Moment hierarchy for a Kitaev–Heisenberg-type model on the martini lattice, K = (1, 1), J = 1

Spins 1/2 with Pauli matrices σ = (X, Y, Z) sit on the infinite martini lattice (a honeycomb lattice with every other site replaced by a triangle). Its 2D cell has four sites (A1 to A3, B), and B(−1,0) is B shifted by (−1,0) cells. Each cell's six bonds form two symmetry classes:
class 1, K₁ = 1: x-bond A1–A3; y-bond A1–A2; z-bond A2–A3 (making triangles)
class 2, K₂ = 1: x-bond A2–B; y-bond A3–B(−1,0); z-bond A1–B(0,−1) (making three-arm stars)
H = Σ K σᵞᵢσᵞⱼ + J Σ σᵢ·σⱼ counts each bond once, with J = 1. Here γ is the bond's own axis. Bound the ground-state energy per site, e.

Bounds and proved ranges are rounded outwards (lower ends down, upper ends up). Gaps and percentages come from the printed numbers.

Let k₁, k₂ be the means of ⟨σᵞσᵞ⟩ over each class and c₁, c₂ those of ⟨σ·σ⟩ over each class. Then e = 0.75 k₁ + 0.75 k₂ + 0.75 c₁ + 0.75 c₂. A symmetry that permutes the bonds' axes permutes X, Y and Z with them, by a rotation that includes time reversal if the permutation is odd. One bond is diagonal in Bell states, with levels −4, 0, 2, 2. Term by term, e ≥ −(3/2) × 4 = −6.0000.

Any state bounds e from above. These repeat a unit along the given cell vectors, perhaps with commuting or disjoint gates on top, so that interval arithmetic can evaluate them on the infinite lattice.
optimized unit | repeated by | e ≤
16 unentangled spins | (2,0) (0,2) | −1.5656
16 spins with 24 commuting gates exp(−iθSᶻSᶻ), one a bond, in local axes | (2,0) (0,2) | −2.2752
one 16-site cluster | (2,−2) (1,1) | −2.2700
one 12-site cluster joined by three 4-site gates | (1,1) (1,−2) | −2.3909

The matrix ⟨P†Q⟩ over any list of operators is positive semidefinite in every state. A ground state averaged over symmetries keeps its energy, so entries can be equated under translations and 6 point operations, and many vanish or coincide by spin symmetries and time reversal. Optimizing over the remaining entries, or moments, is a semidefinite program, whose dual certificate is verified in interval arithmetic. Lists are centred on A1 and B, with 1 included, and reach is the sum of an operator's sites' distances from the centre, in bonds. For example, with A1, A3, A2, B(0,−1) as sites 0 to 3, the matrix's real part includes
P \ Q | X₀ | X₁ | X₂ | iZ₀Y₂ | iZ₀Y₃
X₀ | 1 | k₁ | ⟨X₀X₂⟩ | k₁ | ⟨Y₀Y₃⟩
X₁ | k₁ | 1 | ⟨X₀X₂⟩ | 0 | 0
X₂ | ⟨X₀X₂⟩ | ⟨X₀X₂⟩ | 1 | −⟨X₀X₂⟩ | 0
iZ₀Y₂ | k₁ | 0 | −⟨X₀X₂⟩ | 1 | ⟨Y₂Y₃⟩
iZ₀Y₃ | ⟨Y₀Y₃⟩ | 0 | 0 | ⟨Y₂Y₃⟩ | 1

rung | operators added (how many at each centre) | moments | e ≥ | relative gap to −2.3909 | uncertified k₁, k₂, c₁, c₂ | seconds
1 | X, Y, Z to reach 1 (12+12); H's own bond strings to reach 1 (9+9) | 9 | −2.9466 | 23% | −0.44, −0.58, −1.18, −1.73 | <0.1
2 | X, Y, Z to reach 4 (84+84); H's own bond strings to reach 5 (48+54) | 343 | −2.7928 | 17% | −0.47, −0.58, −0.94, −1.73 | 0.1
3 | other Pauli strings on bonds to reach 3 (48+54) | 442 | −2.7279 | 14% | −0.44, −0.56, −0.97, −1.67 | 0.2
4 | products of spins two steps apart to reach 2 (54+81) | 856 | −2.6629 | 11% | −0.43, −0.55, −0.94, −1.62 | 0.4
5 | three-spin products to reach 2 (81+81) | 1371 | −2.5906 | 8.4% | −0.42, −0.54, −0.88, −1.61 | 2
6 | H's own bond strings to reach 10 (147+171); other Pauli strings on bonds to reach 4 (48+72); products of spins two steps apart to reach 3 (72+81); three-spin products to reach 5 (270+324) | 4463 | −2.5559 | 6.9% | −0.41, −0.54, −0.86, −1.59 | 26
Three-spin products live on connected triples.

Starting from rung 5's −2.5906, each group of operators is either dropped or extended by one shell, and the extensions' gains were used to choose rung 6:
operators | e ≥ if dropped | next reach (how many) | moments | e ≥ if extended
X, Y, Z | −2.6023 | 5 (117+129) | 1867 | −2.5901
H's own bond strings | −2.5956 | 6 (54+54) | 1407 | −2.5899
other Pauli strings on bonds | −2.6019 | 4 (48+72) | 1434 | −2.5904
products of spins two steps apart | −2.5997 | 3 (72+81) | 1473 | −2.5903
three-spin products | −2.6629 | 3 (189+243) | 1676 | −2.5721
Dropping three-spin products costs most, 0.0723 or 36% of that rung's gap. Of the extensions that were run, that of three-spin products gains most, 0.0185 or 9.3% of that rung's gap.

Rung 6 raises the −6.0000 found by hand to −2.5559, with a separate certificate that isn't printed. So −2.5559 ≤ e ≤ −2.3909, which is 0.8253 to 0.9903 below the unentangled state's −1.5656. Diagonalizing 16 sites with periods (2,0) (0,2) gives an uncertified −2.4621. Minimizing and maximizing a mean under rung 5 and e ≤ −2.3909 bounds it too.
symmetry-averaged mean | rung 6, uncertified | best trial state | proved range
k₁ | −0.413 | −0.374 | −0.559 to −0.142
k₂ | −0.536 | −0.504 | −0.578 to −0.366
c₁ | −0.863 | −0.820 | not run
c₂ | −1.595 | −1.490 | −1.667 to −1.291

At other values of J, rung 5 and a state with commuting gates, its repeating unit and angles chosen afresh for each row, give these bounds, beside the rung's uncertified means:
J | e ≥ | e ≤ | relative gap | k₁ | k₂ | c₁ | c₂
0.25 | −1.2169 | −1.0849 | 12% | −0.49 | −0.54 | −0.74 | −1.60
0.5 | −1.6650 | −1.4751 | 13% | −0.46 | −0.54 | −0.82 | −1.61
0.75 | −2.1249 | −1.8734 | 13% | −0.44 | −0.54 | −0.86 | −1.61
1.25 | −3.0595 | −2.6791 | 14% | −0.41 | −0.54 | −0.89 | −1.61
1.5 | −3.5304 | −3.0845 | 14% | −0.39 | −0.54 | −0.90 | −1.61
2 | −4.4757 | −3.9170 | 14% | −0.38 | −0.54 | −0.91 | −1.61